Borromean windows of ABCD and its parts, in barrier-ringed wells

Particles move in the three-dimensional continuum at zero total momentum, with H = Σkᵢpᵢ² + gΣxᵢⱼ v(rᵢⱼ), p = −i∇ and v(r) = −exp(−r²) + 0.05 exp(−(r/4)²). Here k = ħ²/2m is 1/2 for A, 1/4 for B, 1 for C and 1/3 for D, and x is 1 for AB, 1.7 for AC, 1.1 for AD, 0 for BC, 0.39 for BD and 0.89 for CD. For ABC, ABD, ACD, BCD and ABCD, numbered as written, bound the critical g above which H has negative spectrum. Which can be bound while none of their parts is?

Bounds are rounded outwards (lower ones down, upper ones up), which can only narrow a proved window. The table's ratios come from the printed bounds, and are also rounded outwards.

Counting nodes at zero energy shows that p² + gv first binds at g₀ ∈ [3.8762, 3.8763]. So a pair binds at g₀(kᵢ + kⱼ)/x, which is in [2.907, 2.908] for AB, [3.420, 3.421] for AC, [2.936, 2.937] for AD, [5.797, 5.798] for BD and [5.807, 5.808] for CD.
If the kinetic energy T is at least Σaᵢⱼpᵢⱼ², with each pᵢⱼ conjugate to rᵢⱼ, then H ≥ 0 for g ≤ g₀ min(a/x). The naive shares (kᵢ + kⱼ)/(number of bodies − 1) drop each pair's overall motion, and Hall and Post's (kᵢ + kⱼ)(mᵢ + mⱼ)/Σm do not. Better still, take a simplex with squared edges Dᵢⱼ, put (Dⱼₗ − Dᵢₗ)/2Dᵢⱼ of each spectator's pₗ into pᵢⱼ, match T whenever pᵢ = −pⱼ and the rest vanish, and tune D until a is nearly proportional to x. Shares and their equations are exact rationals, used unrounded, and decimals of a/x are rounded down. In the other direction, a trial state has negative energy above g = ⟨T⟩/⟨−Σxv⟩.

ABC. For AB and AC, the naive a/x = (3/8, 15/34) gives 1.453, and Hall and Post's (9/14, 0.3781) gives 1.465. Edges D₁₂ = 17, D₁₃ = 143 and D₂₃ = 141 give p₁₂ = (p₁ − p₂)/2 − (1/17)p₃, p₁₃ = (p₁ − p₃)/2 + (62/143)p₂ and p₂₃ = (p₂ − p₃)/2 + (21/47)p₁. Matching needs
a₁₂ + 0.0044 a₁₃ + 0.0028 a₂₃ ≈ 0.75
0.3123 a₁₂ + a₁₃ + 0.8964 a₂₃ ≈ 1.5
0.1946 a₁₂ + 0.8715 a₁₃ + a₂₃ ≈ 1.25
so T ≈ 0.7444 p₁₂² + 1.266 p₁₃² + 0.001814 p₂₃². Now a/x ≥ (0.7444, 0.7446), and nothing binds up to 2.885.

ABD. For AB, AD and BD, the naive a/x = (3/8, 0.3787, 0.7478) gives 1.453, and Hall and Post's (1/2, 0.4208, 1.163) gives 1.631. Edges D₁₂ = 23, D₁₃ = 25 and D₂₃ = 26 give p₁₂ = (p₁ − p₂)/2 + (1/46)p₃, p₁₃ = (p₁ − p₃)/2 + (3/50)p₂ and p₂₃ = (p₂ − p₃)/2 + (1/26)p₁. Matching needs
a₁₂ + 0.1936 a₁₃ + 0.2130 a₂₃ ≈ 0.75
0.2287 a₁₂ + a₁₃ + 0.2899 a₂₃ ≈ 0.8333
0.2722 a₁₂ + 0.3136 a₁₃ + a₂₃ ≈ 0.5833
so T ≈ 0.5787 p₁₂² + 0.6353 p₁₃² + 0.2266 p₂₃². Now a/x ≥ (0.5787, 0.5775, 0.5809), and nothing binds up to 2.238.

ACD. For AC, AD and CD, the naive a/x = (15/34, 0.3787, 0.7490) gives 1.467, and Hall and Post's (15/34, 0.6313, 0.9987) gives 1.710. Edges D₁₂ = 65, D₁₃ = 39 and D₂₃ = 68 give p₁₂ = (p₁ − p₂)/2 + (29/130)p₃, p₁₃ = (p₁ − p₃)/2 + (1/26)p₂ and p₂₃ = (p₂ − p₃)/2 − (13/68)p₁. Matching needs
a₁₂ + 0.2130 a₁₃ + 0.4777 a₂₃ ≈ 1.5
0.0767 a₁₂ + a₁₃ + 0.0954 a₂₃ ≈ 0.8333
0.5228 a₁₂ + 0.2899 a₁₃ + a₂₃ ≈ 1.333
so T ≈ 1.081 p₁₂² + 0.6964 p₁₃² + 0.5661 p₂₃². Now a/x ≥ (0.6360, 0.6331, 0.6360), and nothing binds up to 2.454.

BCD. For BD and CD, the naive a/x = (0.7478, 0.7490) gives 2.898, and Hall and Post's (1.308, 0.7490) gives 2.903. Edges D₁₂ = 41, D₁₃ = 15 and D₂₃ = 35 give p₁₂ = (p₁ − p₂)/2 + (10/41)p₃, p₁₃ = (p₁ − p₃)/2 − (1/5)p₂ and p₂₃ = (p₂ − p₃)/2 − (13/35)p₁. Matching needs
a₁₂ + 0.49 a₁₃ + 0.7594 a₂₃ ≈ 1.25
0.0656 a₁₂ + a₁₃ + 0.0165 a₂₃ ≈ 0.5833
0.5534 a₁₂ + 0.09 a₁₃ + a₂₃ ≈ 1.333
so T ≈ 0.0008248 p₁₂² + 0.5621 p₁₃² + 1.282 p₂₃². Now a/x ≥ (1.441, 1.440), and nothing binds up to 5.581.

ABCD. For AB, AC, AD, BD and CD, the naive a/x = (1/4, 5/17, 0.2525, 0.4985, 0.4993) gives 0.969, and Hall and Post's (9/20, 9/34, 0.3787, 1.047, 0.5992) gives 1.026. Edges D₁₂ = 71, D₁₃ = 191, D₁₄ = 73, D₂₃ = 202, D₂₄ = 79 and D₃₄ = 194 give p₁₂ = (p₁ − p₂)/2 + (11/142)p₃ + (3/71)p₄, p₁₃ = (p₁ − p₃)/2 + (131/382)p₂ + (121/382)p₄, p₁₄ = (p₁ − p₄)/2 + (4/73)p₂ + (3/146)p₃, p₂₃ = (p₂ − p₃)/2 + (30/101)p₁ + (115/404)p₄, p₂₄ = (p₂ − p₄)/2 + (1/79)p₁ − (4/79)p₃ and p₃₄ = (p₃ − p₄)/2 − (59/194)p₁ − (123/388)p₂. Matching needs
a₁₂ + 0.0247 a₁₃ + 0.1982 a₁₄ + 0.0412 a₂₃ + 0.2375 a₂₄ + 0.00017 a₃₄ ≈ 0.75
0.1785 a₁₂ + a₁₃ + 0.2299 a₁₄ + 0.6353 a₂₃ + 0.0040 a₂₄ + 0.6466 a₃₄ ≈ 1.5
0.2095 a₁₂ + 0.0336 a₁₃ + a₁₄ + 0.00015 a₂₃ + 0.2628 a₂₄ + 0.0384 a₃₄ ≈ 0.8333
0.3335 a₁₂ + 0.7105 a₁₃ + 0.0012 a₁₄ + a₂₃ + 0.3032 a₂₄ + 0.6675 a₃₄ ≈ 1.25
0.2940 a₁₂ + 0.00069 a₁₃ + 0.3078 a₁₄ + 0.0464 a₂₃ + a₂₄ + 0.0335 a₃₄ ≈ 0.5833
0.0012 a₁₂ + 0.6671 a₁₃ + 0.2710 a₁₄ + 0.6157 a₂₃ + 0.2019 a₂₄ + a₃₄ ≈ 1.333
so T ≈ 0.5548 p₁₂² + 0.9374 p₁₃² + 0.6100 p₁₄² + 0.0003144 p₂₃² + 0.2151 p₂₄² + 0.4984 p₃₄². Now a/x ≥ (0.5547, 0.5514, 0.5545, 0.5515, 0.5600), and nothing binds up to 2.137.

Sums of correlated Gaussians (their number and time in brackets) give upper bounds. A cluster also has negative spectrum once any part of it does, which gives the better upper bound 2.908 for ABC (from AB). The last column is the critical g relative to the g at which one of the cluster's pairs first binds, so it is at most 1.
cluster | critical g ≥ | ≤, small basis | ≤, large basis | ratio
ABC | 2.885 | 2.928 (8, 0.09 s) | 2.909 (32, 0.6 s) | [0.992, 1.000]
ABD | 2.238 | 2.457 (8, 0.08 s) | 2.451 (32, 0.7 s) | [0.769, 0.844]
ACD | 2.454 | 2.713 (8, 0.09 s) | 2.704 (32, 0.7 s) | [0.835, 0.921]
BCD | 5.581 | 5.797 (8, 0.09 s) | 5.747 (32, 0.6 s) | [0.962, 0.992]
ABCD | 2.137 | 2.431 (10, 0.1 s) | 2.415 (48, 2.2 s) | [0.734, 0.831]
For ABC no window below the pair's 2.907 is proved. ABD is bound with no bound part for 2.451 < g ≤ 2.907. ACD is bound with no bound part for 2.704 < g ≤ 2.936. BCD is bound with no bound part for 5.747 < g ≤ 5.797. ABCD has negative spectrum before any pair does, but ABD is only excluded up to 2.238, so which of them binds first is undecided.